Temple's bound for an excited level of He₂H₂⁵⁺ as an evenly spaced chain

Nuclei 1–4, of charges 2, 1, 1, 2, are fixed on the z axis at 0, 1.2, 2.4 and 3.6. An electron in ℝ³, at distances r₁, …, r₄ from them, has H = −½Δ − 2/r₁ − 1/r₂ − 1/r₃ − 2/r₄ in atomic units. We enclose the lowest level E of symmetry σu from a trial function's mean ⟨H⟩ and variance σ².

Bounds are rounded outwards (lower ones down, upper ones up), and gaps come from the printed numbers. Each basis's ⟨H⟩ and Eckart's numerator are rounded up, and ρ and Eckart's denominator down.

The point group D∞h makes the sites within {1,4} and {2,3} equivalent. The distances, which the sums use unrounded, are
site | to 1 | to 2 | to 3 | to 4 | others' charge/distance, summed
1 | 0 | 1.2 | 2.4 | 3.6 | 1.81
2 | 1.2 | 0 | 1.2 | 2.4 | 3.33

All trial functions below have E's symmetry. If ρ is at most the next level of that symmetry, then ⟨(H−E)(H−ρ)⟩ ≥ 0, so E ≥ ⟨H⟩ − σ²/(ρ − ⟨H⟩) once ⟨H⟩ < ρ. Birman–Schwinger with N Sturmian shells on each of the 4 sites and a bounded tail certifies these floors under the first three such levels:
N | lowest | second | third | time
2 | −5.66 | −3.56 | −2.74 | 10 ms
4 | −4.35 | −2.42 | −1.83 | 10 ms
6 | −4.04 | −2.12 | −1.65 | 20 ms
8 | −3.95 | −2.03 | −1.59 | 20 ms
12 | −3.90 | −1.99 | −1.55 | 50 ms
20 | −3.879 | −1.967 | −1.525 | 0.3 s
So take ρ = −1.97.

As a first trial function u, add up
e^(−0.4rᵢ²) + 10e^(−2rᵢ²) + 7e^(−12rᵢ²) for i = 1, and its negative for i = 4;
3e^(−0.4rᵢ²) + 3e^(−2rᵢ²) + e^(−12rᵢ²) for i = 2, and its negative for i = 3.
With T = −½Δ and V = T − H, normalized u has ⟨T⟩ = 2.03, ⟨V⟩ = 5.86, ‖Tu‖² = 13.51, 2⟨Tu,Vu⟩ = 42.92 and ⟨V²⟩ = 47.70. So ⟨H⟩ is in [−3.83, −3.82] and σ² = ‖Hu‖² − ⟨H⟩² ≈ 13.51 − 42.92 + 47.70 − 14.66, from unrounded integrals, is at most 3.64, which gives E ≥ −3.83 − 3.64/1.85 ≥ −5.80.

Now give each site Gaussians with exponents 0.04×2.5ʲ, j = 0–32 for s, 0–16 for p, 0–7 for d and 2–5 for f, and keep their combinations of that symmetry; the interval integrals take 6.6 s. Temple uses the Ritz vector, and Lehmann's bound is Temple's maximized over the basis, which grows in j or in angular momentum, whichever gives the smaller σ². The split is the percentage of σ² within 0.06 of a site, from 0.06 to 0.6, and beyond 0.6 (uncertified).
basis | size | ⟨H⟩ | σ² ≤ | split | Temple | Lehmann | its gap/(−E)
s, j≤4 | 10 | −3.696 | 4.24 | 40/52/8 | −6.16 | −4.88 | 31%
s, j≤7 | 16 | −3.853 | 2.93 | 85/13/2 | −5.41 | −4.53 | 17%
s, j≤11 | 24 | −3.858 | 0.661 | 85/9/6 | −4.21 | −4.13 | 7.0%
s, j≤16 | 34 | −3.8587 | 0.155 | 38/35/27 | −3.941 | −3.918 | 1.5%
sp, j≤16 | 68 | −3.8721 | 0.0616 | 95/3/2 | −3.905 | −3.896 | 0.62%
sp, j≤21 | 78 | −3.87210 | 0.00926 | 65/22/13 | −3.8770 | −3.8767 | 0.12%
sp, j≤26 | 88 | −3.87210 | 0.00405 | 19/52/29 | −3.8743 | −3.8738 | 0.044%
spd, j≤26 | 104 | −3.872249 | 0.000812 | 76/14/10 | −3.87268 | −3.87265 | 0.010%
spd, j≤32 | 116 | −3.872249 | 0.000252 | 23/46/31 | −3.87239 | −3.87236 | 0.0029%
spdf, j≤32 | 124 | −3.8722537 | 0.000114 | 45/27/28 | −3.872314 | −3.872298 | 0.0011%
In the last row Temple's bound is 0.000114/1.90 ≈ 6.0×10⁻⁵ under ⟨H⟩, and beats the Sturmian floor −3.879.

Raising the top exponent from 93132 to 9.1×10⁶ divides σ² by 6.7 and lifts Temple's bound by 0.028, while the unrounded ⟨H⟩ moves by 2×10⁻⁸. A missing cusp costs variance in proportion to (charge × ψ)² at the site. The best ψ has |ψ| = 1.1 at {1,4} and |ψ| = 0.29 at {2,3}, which, counting every site, predicts shares of 98% and 2%; within 0.06 of the sites, the row sp, j≤16 has 98% and 2%. In the row s, j≤7, Lehmann's vector cuts Temple's error, measured from −3.8722537, 2.3-fold although only 66% of it is the wanted state; 19% is the last row's second Ritz state, at −1.96.

Leaving out some of the 124 functions moves the two unrounded bounds as follows:
left out | ⟨H⟩ rises by | Lehmann falls by
j>11 | 2.2×10⁻⁵ | 0.12
exponents up to 0.1 | 1.0×10⁻⁷ | 2.4×10⁻⁷
p | 0.00046 | 0.0020
d | 1.2×10⁻⁵ | 0.00019
f | 4.2×10⁻⁶ | 5.8×10⁻⁵
those on {1,4} | 0.21 | 0.26
those on {2,3} | 0.0093 | 0.0043

With ρ = −3.56 from N = 2, Temple's last gap would be 0.00037 in place of 6.0×10⁻⁵. Lehmann's method with two levels under ρ = −1.53 gives E ≥ −3.872290. Its floor for the second level of this symmetry, with the second Ritz value, puts that level in [−1.962851, −1.962764], which is [1.90940, 1.90953] above E. By Eckart's inequality, at most (⟨H⟩ − E)/(ρ − E) ≤ 3.7×10⁻⁵/1.90 ≤ 2.0×10⁻⁵ of the last Ritz vector's squared norm lies outside the true state. Altogether −3.87229 ≤ E ≤ −3.8722537.